Casimir inequalities for a spin-½ Heisenberg strip with three sites, one square and four hexagons per cell

Each cell n ∈ ℤ has spins aₙ, bₙ and cₙ of length ½ (ħ = 1), and

H = Σₙ [2 (aₙ·bₙ + bₙ·cₙ₊₁ + aₙ·cₙ) + 3 (bₙ·bₙ₊₁ + cₙ·aₙ₊₂)].

Bound the ground-state energy per cell, e, in exact rationals by adding angular momenta.

Bounds and percentage ranges are rounded outwards (lower ends down, upper ends up). The gap and percentages come from the printed bounds.

Averaged over n, let x = ⟨aₙ·bₙ + bₙ·cₙ₊₁⟩/2, y = ⟨aₙ·cₙ⟩, z = ⟨bₙ·bₙ₊₁⟩ and u = ⟨cₙ·aₙ₊₂⟩, so that e = 4x + 2y + 3z + 3u. A block here is two groups of spins, with one coupling inside each and one between them. The pairs in a group of total length A add up to [A(A + 1) − Σs(s + 1)]/2, and groups of lengths A ≥ B have a scalar product in [−B(A + 1), AB]. A block's lowest level, averaged over its images under the lattice's symmetries, is a linear inequality on the means, and a linear program combines these.

Single bonds give x ≥ −3/4, y ≥ −3/4, z ≥ −3/4 and u ≥ −3/4, so e ≥ −3 − 3/2 − 9/4 − 9/4 = −9.

Blocks of three spins:
- b₁·(a₁ + c₂) ≥ −½×(1 + 1), so x ≥ −1/2 (the last optimum had −3/4).
- a₃·(c₁ + b₃) ≥ −½×(1 + 1), so x + u ≥ −1 (was −3/2).
- c₁·(a₁ + a₃) ≥ −½×(1 + 1), so y + u ≥ −1 (was −3/2).
- b₂·(b₁ + b₃) ≥ −½×(1 + 1), so z ≥ −1/2 (was −3/4).
Then e = 3x + (x + u) + 2(y + u) + 3z ≥ −3/2 − 1 − 2 − 3/2 = −6. An optimal point is x = −1/2, y = −1/2, z = −1/2, u = −1/2.

Blocks of four spins:
- a₃·(c₁ + b₃ + c₃) ≥ −½×(3/2 + 1), so x + y + u ≥ −5/4 (was −3/2).
- b₂·(b₁ + a₂ + b₃) ≥ −½×(3/2 + 1), so x + 2z ≥ −5/4 (was −3/2).
Then e = 2(x + y + u) + (x + 2z) + (x + u) + z ≥ −5/2 − 5/4 − 1 − 1/2 = −21/4 = −5.25. An optimal point is x = −1/4, y = −1/4, z = −1/2, u = −3/4. Such blocks of five or six gain nothing in x, y, z and u alone.

All two-group blocks of up to six among nine consecutive spins (ordered a₁, b₁, c₁, a₂, …), with 17 unknowns, stay at −21/4.

From above, take products of blocks in which two groups at full length are coupled to their least total spin. The projection theorem gives the moments, and a bond between blocks has their product. Periods of 1, 2 and 3 cells were searched.
- Single spins, repeated every two cells: point a₁, b₂, c₂ up and b₁, c₁, a₂ down. Then x = −1/4, y = −1/4, z = −1/4 and u = −1/4, so e ≤ −3.
- Pairs, repeated every two cells: couple b₁ with b₂ to a singlet, so that ⟨b₁·b₂⟩ = −3/4; likewise c₁ with a₃; likewise c₂ with a₄. Then x = 0, y = 0, z = (−3/4 + 0)/2 = −3/8 and u = −3/4, so e ≤ −27/8 = −3.375.
- Up to five spins: nothing lower was found.

Numerically, weighted clusters of 13 spins certify e ≥ −4.625 (0.9 s for the best cluster tried), and a matrix-product state of bond dimension 32 certifies e ≤ −4.326 (2 s). The gap between the rational bounds −21/4 and −27/8 is 1.88, about 43% of |e| ≈ 4.326. By the numerical bounds, the rational lower bound's own error is 33 to 50% of that gap.

The matrix-product state has x = −0.2777, y = −0.2879, z = −0.3711 and u = −0.5090 (uncertified). Its excess over −21/4, which includes its own error, is the sum of each inequality's slack times its multiplier:

inequality | slack | multiplier | product
x + y + u ≥ −5/4 | 0.1754 | 2 | 0.3508
x + 2z ≥ −5/4 | 0.2301 | 1 | 0.2301
x + u ≥ −1 | 0.2133 | 1 | 0.2133
z ≥ −1/2 | 0.1289 | 1 | 0.1289

These products, from the rounded means, add up to 0.9231.

With coupling J on the z and u bonds, e = 4x + 2y + Jz + Ju. Other blocks then matter too:
- a₁·(b₁ + c₁) ≥ −½×(1 + 1), so x + y ≥ −1.
- b₁·(a₁ + b₂ + c₂) ≥ −½×(3/2 + 1), so 2x + z ≥ −5/4.
- b₂·(b₁ + a₂ + b₃ + c₃) ≥ −½×(2 + 1), so x + z ≥ −3/4.

J | optimal x, y, z, u | e ≥
0 to 2 | −1/2, −1/2, −1/4, −1/4 | −3 − (1/2)J
2 to 8 | −1/4, −1/4, −1/2, −3/4 | −3/2 − (5/4)J